Bounds on the magnetization curve of the spin-1/2 Heisenberg antiferromagnet on a modulated simple cubic lattice, J = (1, 3/4, 1/2, 1)

Spins 1/2 sit on an infinite simple cubic lattice with a periodic pattern of couplings. Its 3D cell has eight sites (A1 to A8), and A7(1,0,0) is A7 shifted by (1,0,0) cells. Each cell's 24 bonds form four symmetry classes:
class 1, J₁ = 1: A1–A2, A3–A6, A4–A7(1,0,0), A5–A8(1,0,0) (making dimers)
class 2, J₂ = 3/4: A1–A2(−1,0,0), A3–A6(1,0,0), A4–A7, A5–A8 (making dimers)
class 3, J₃ = 1/2: A1–A5(0,0,1), A1–A6, A2–A3, A2–A8(1,0,1), A3–A7(1,0,1), A4–A5, A4–A6(0,0,−1), A7–A8 (making squares)
class 4, J₄ = 1: A1–A3(−1,−1,0), A1–A8, A2–A5, A2–A6(0,−1,0), A3–A4, A4–A8(1,1,0), A5–A7(0,−1,0), A6–A7 (making squares)
H = Σ J Sᵢ·Sⱼ − h Σ Sᶻᵢ counts each bond once, with ħ = 1. Bound the ground-state energy per site e at every h ≥ 0, and the field h* at which all spins become polarized.

Decimal bounds and ranges are rounded outwards (lower ends down, upper ends up). Gaps and the trial energy's size come from the rounded bounds.

Let c₁, c₂, c₃, c₄ be the mean of ⟨S·S⟩ over each class, and m that of ⟨Sᶻ⟩. Then e = (1/2)c₁ + (3/8)c₂ + (1/2)c₃ + c₄ − hm. A piece with total spin T has Tᶻ ≤ T, so any rising line under its levels, plotted against T, is an operator inequality in Tᶻ. Averaged over the piece's symmetry copies, it holds for these means in any state. S₁, S₂, … are a piece's spins as listed, and a sum of spins shares its letter with its quantum number.

The bond A1–A2 has levels −3/4, 1/4 at T = 0, 1, so c₁ ≥ max[−3/4, 2m − 3/4].
The bond A1–A2(−1,0,0) likewise gives c₂ ≥ max[−3/4, 2m − 3/4].
The bond A1–A5(0,0,1) likewise gives c₃ ≥ max[−3/4, 2m − 3/4].
The bond A1–A3(−1,−1,0) likewise gives c₄ ≥ max[−3/4, 2m − 3/4].
(a) On the six-arm star {A1, A2, A6, A8, A2(−1,0,0), A5(0,0,1), A3(−1,−1,0)}, K = S₂+…+S₇ and T = S₁+K give S₁·K = (1/2)T(T+1) − (1/2)K(K+1) − 3/8. Its lowest level for each T is −1, −3/2, −2, 3/2 at T = 1/2, 3/2, 5/2, 7/2, and Tᶻ averages to 7m. So
  c₁ + c₂ + 2c₃ + 2c₄ ≥ max[−2, (49/2)m − 43/4].
(b) On the square {A1, A5, A2, A8} (opposite corners first), K = S₁+S₂, L = S₃+S₄ and T = K+L give K·L = (1/2)T(T+1) − (1/2)L(L+1) − (1/2)K(K+1). Its lowest level for each T is −2, −1, 1 at T = 0, 1, 2, and Tᶻ averages to 4m. So
  c₁ + c₂ + 2c₄ ≥ max[−2, 4m − 2, 8m − 3].
(c) On the four-arm star {A1, A2, A8, A2(−1,0,0), A3(−1,−1,0)}, K = S₂+S₃+S₄+S₅ and T = S₁+K give S₁·K = (1/2)T(T+1) − (1/2)K(K+1) − 3/8. Its lowest level for each T is −1, −3/2, 1 at T = 1/2, 3/2, 5/2, and Tᶻ averages to 5m. So
  c₁ + c₂ + 2c₄ ≥ max[−3/2, (25/2)m − 21/4].

Minimizing e under these, with c₁ ≤ 1/4, c₂ ≤ 1/4, c₃ ≤ 1/4, c₄ ≤ 1/4 and |m| ≤ 1/2, gives a broken line:
h | optimal c₁, c₂, c₃, c₄ | optimal m | e ≥
0 to 3/4 | −7/12, 1/4, −1/4, −7/12 | 1/12 | −29/32 − (1/12)h
3/4 to 5/4 | −1/2, 0, −1/4, −1/2 | 1/8 | −7/8 − (1/8)h
5/4 to 13/4 | −3/8, −1/8, −3/8, −3/8 | 3/16 | −51/64 − (3/16)h
13/4 to 19/4 | −1/4, −1/4, −1/4, −1/4 | 1/4 | −19/32 − (1/4)h
above 19/4 | 1/4, 1/4, 1/4, 1/4 | 1/2 | 19/32 − (1/2)h
As e is concave in h, and its slope is at least −1/2, only the corners need proof, each by a positive combination of the inequalities:
  h = 0: e = (1/8)(−c₂) + (1/4)(c₁ + c₂ + 2c₃ + 2c₄) + (1/4)(c₁ + c₂ + 2c₄) ≥ −1/32 − 1/2 − 3/8 = −29/32
  h = 3/4: e = (1/8)(c₁ − 2m) + (1/4)(c₄ − 2m) + (1/4)(c₁ + c₂ + 2c₃ + 2c₄) + (1/8)(c₁ + c₂ + 2c₄) ≥ −3/32 − 3/16 − 1/2 − 3/16 = −31/32
  h = 5/4: e = (1/8)(c₁ − 2m) + (1/4)(c₄ − 2m) + (1/4)(c₁ + c₂ + 2c₃ + 2c₄) + (1/8)(c₁ + c₂ + 2c₄ − 4m) ≥ −3/32 − 3/16 − 1/2 − 1/4 = −33/32
  h = 13/4: e = (1/8)(c₁ − 2m) + (1/2)(c₃ − 2m) + (1/4)(c₄ − 2m) + (3/8)(c₁ + c₂ + 2c₄ − 4m) ≥ −3/32 − 3/8 − 3/16 − 3/4 = −45/32
  h = 19/4: e = (1/2)(c₁ − 2m) + (3/8)(c₂ − 2m) + (1/2)(c₃ − 2m) + (c₄ − 2m) ≥ −3/8 − 9/32 − 3/8 − 3/4 = −57/32

Trial states give upper bounds. In the cone state the spins have azimuth 0° at A1, 180° at A2, 0° at A3, 180° at A4, 0° at A5, 180° at A6, 0° at A7, 180° at A8, advancing by 0°, 180° and 180° per cell along the axes, and one polar angle θ. So e ≤ −(19/32) sin²θ + (19/32) cos²θ − (1/2)h cos θ, which is least at cos θ = (4/19)h, up to 1.
State 1 has all spins up: c₁ = 1/4, c₂ = 1/4, c₃ = 1/4, c₄ = 1/4 and m = 1/2, so e ≤ 19/32 − (1/2)h.

The pieces are added one at a time below. Gaps are relative to 0.593, the size of the trial energy at h = 0. The last column is what the inequalities allow once e is at most the trial energy, before that is rounded.
h | e ≥ from bonds | with (a) | with (b) | with (c) | e ≤ | gap | m over its saturated value
0 | −1.782 | −1.094 | −1.032 | −0.907 | −0.593 (cone) | 53% | ≤ 0.50
1 | −1.782 | −1.110 | −1.032 | −1.000 | −0.646 (cone) | 60% | ≤ 0.61
2 | −1.782 | −1.209 | −1.172 | −1.172 | −0.804 (cone) | 62% | ≤ 0.72
3 | −1.782 | −1.417 | −1.360 | −1.360 | −1.067 (cone) | 49% | 0.10 to 0.82
4 | −1.782 | −1.625 | −1.594 | −1.594 | −1.435 (cone) | 27% | 0.29 to 0.93

Above h = 19/4 the lower bound equals the polarized state's energy, so h* ≤ 19/4 = 4.75. The cone is lower than that state up to h = 19/4. So h* = 19/4 exactly.